Rotational levels of ¹⁹⁷Au⁷⁹Br up to J = 80

For the ¹Σ⁺ state of ¹⁹⁷Au⁷⁹Br, let ρ = r/(2.358 Å) > 0 be the scaled bond length and z = 1 − 1/ρ. At rotational quantum number J, in cm⁻¹,

H_J = 0.05381(−d²/dρ² + J(J + 1)/ρ²) + V, V = 298300z² − 475000z³ − 120000z⁴ − 2036000z⁵ + 30000000z⁶.

The constant B = 0.05381 belongs to the reduced mass 56.343 u. V was fitted to CCSD(T)/def2-TZVPP energies from 2.19 to 2.65 Å (rms error 0.7 cm⁻¹ about its unrounded minimum) and made to keep a single well outside that range; the rounded numbers define H_J.

Bound the lowest eigenvalue E(J) for J ≤ 80, and the rotational constant B₀ = 0.05381⟨1/ρ²⟩ of the J = 0 state. All claims are about this model, not about experiment.

Bounds, including the coefficients of linear ones, the range of B₀'s percentage change and any figure marked "at least", are rounded outwards (lower ones down, upper ones up). Gaps and percentages come from the printed numbers.

By Sturm's theorem V ≥ 228500z² for all z < 1. The right side is Kratzer's potential, 228500/ρ² − 457000/ρ + 228500. Its 1/ρ² term joins the centrifugal one, leaving a Coulomb problem at any J. With g = 228500/0.05381 = 4246422.60 and n = ½ + √(g + (J + ½)²),

E(J) ≥ 228500·(1 − g/n²).

At J = 0, n = 2061.185043 and E ≥ 110.8; at J = 80, n = 2062.756737 and E ≥ 458.7. The curve 228000z², also under V and with its own g = 4237130.64, gives a lower bound β on the next level when n is raised by 1.

Trial functions ρ^p exp(−bρ) have rational moments. For J = 0 take p = 2352.2 and b = 2350, so that (4704.4 − k)⟨zᵏ⁺¹⟩ = (4.4 − 2k)⟨zᵏ⟩ + k⟨zᵏ⁻¹⟩ and ⟨z⟩ = 0.000935, ⟨z²⟩ = 0.000213089, ⟨z³⟩ = 4.159×10⁻⁷, ⟨z⁴⟩ = 1.36×10⁻⁷, ⟨z⁵⟩ = 2.50×10⁻¹⁰ and ⟨z⁶⟩ = 1.44×10⁻¹⁰. The kinetic energy is 0.05381·2350²/4703.4 = 63.1810 and ⟨V⟩ = 63.5646 − 0.1976 − 0.0163 − 0.0005 + 0.0043. The sum ε, rounded up below, is an upper bound, and with the variance σ² Temple's lower bound is ε − σ²/(β − ε).

J | Kratzer's bound | p | b | ε | σ² | β | Temple's bound
0 | 110.8 | 2352.2 | 2350 | 126.536 | 13.3 | 331.9 | 126.470
20 | 133.4 | 2352.4 | 2350 | 149.097 | 13.2 | 354.4 | 149.032
40 | 199.0 | 2352.9 | 2350 | 214.612 | 13.2 | 419.9 | 214.547
60 | 307.4 | 2349.75 | 2346 | 323.024 | 13.2 | 528.2 | 322.958
80 | 458.7 | 2344.95 | 2340 | 474.238 | 13.4 | 679.3 | 474.172

At J = 80 the gap between the bounds, relative to the rotational energy 347.7, is 4.5% with Kratzer's curve (200 ms) and 0.019% with Temple's (70 ms, given β). Mixing in the powers ρ^(p−2) to ρ^(p+2) gives [474.220309, 474.220334], or 7.2×10⁻⁶% (6 ms, given β, p and b), and with ρ^(p−4) to ρ^(p+4) the gap is 2.9×10⁻⁷% (7 ms). Those nine functions give 126.518151 ≤ E(0) ≤ 126.518152, 149.079169 ≤ E(20) ≤ 149.079170, 214.594097 ≤ E(40) ≤ 214.594098, 323.005959 ≤ E(60) ≤ 323.005960 and 474.220330 ≤ E(80) ≤ 474.220331.

H_J is linear in λ = J(J + 1), so E is a minimum of linear functions and concave in λ. It lies above the chord from λ = 0 to 6480, and below the line given by the J = 0 trial function, whose ⟨1/ρ²⟩ is 4700²/(4704.4·4703.4). For all 81 values of J at once,

126.518 + 0.0536577λ ≤ E(J) ≤ 126.536 + 0.0537209λ.

At J = 40 (λ = 1640) this reads 214.516628 ≤ E ≤ 214.638276. The chord loses 0.077 there, against 16 for Kratzer's curve.

B₀ is the slope at λ = 0, so it lies between the slopes of the chords on either side. The operator is just as well defined for the unphysical λ = ±¼. Thirteen functions give E ≥ 126.50472086805 at λ = −¼, E ≤ 126.51815106723 at 0 and E ≥ 126.53158126517 at ¼, so 0.0537207917 ≤ B₀ ≤ 0.0537207968. Zero-point motion thus changes the rotational constant of ¹⁹⁷Au⁷⁹Br by −0.1658% to −0.1657%. Dunham's first-order estimate, with ω = 2√(0.05381·298300) and a₁ = −475000/298300 − 2, is B + 3B²(1 + a₁)/ω = 0.053721130, too high by at least 3.3×10⁻⁷.

Concavity also makes the rigid rotor E(0) + B₀λ an upper bound. Its certified excess, beside the usual centrifugal estimate (0.05381²/298300)λ², is:

J | excess | estimate
20 | [0.0017135, 0.0017177] | 0.00171227
40 | [0.026151, 0.026162] | 0.0261072
60 | [0.130288, 0.130310] | 0.130027
80 | [0.408550, 0.408586] | 0.407589

At J = 80 the estimate is too low by at least 0.00096.

Gaps and ratios use the printed bounds unless stated. Intermediate decimals and uncertified values are each rounded from full precision.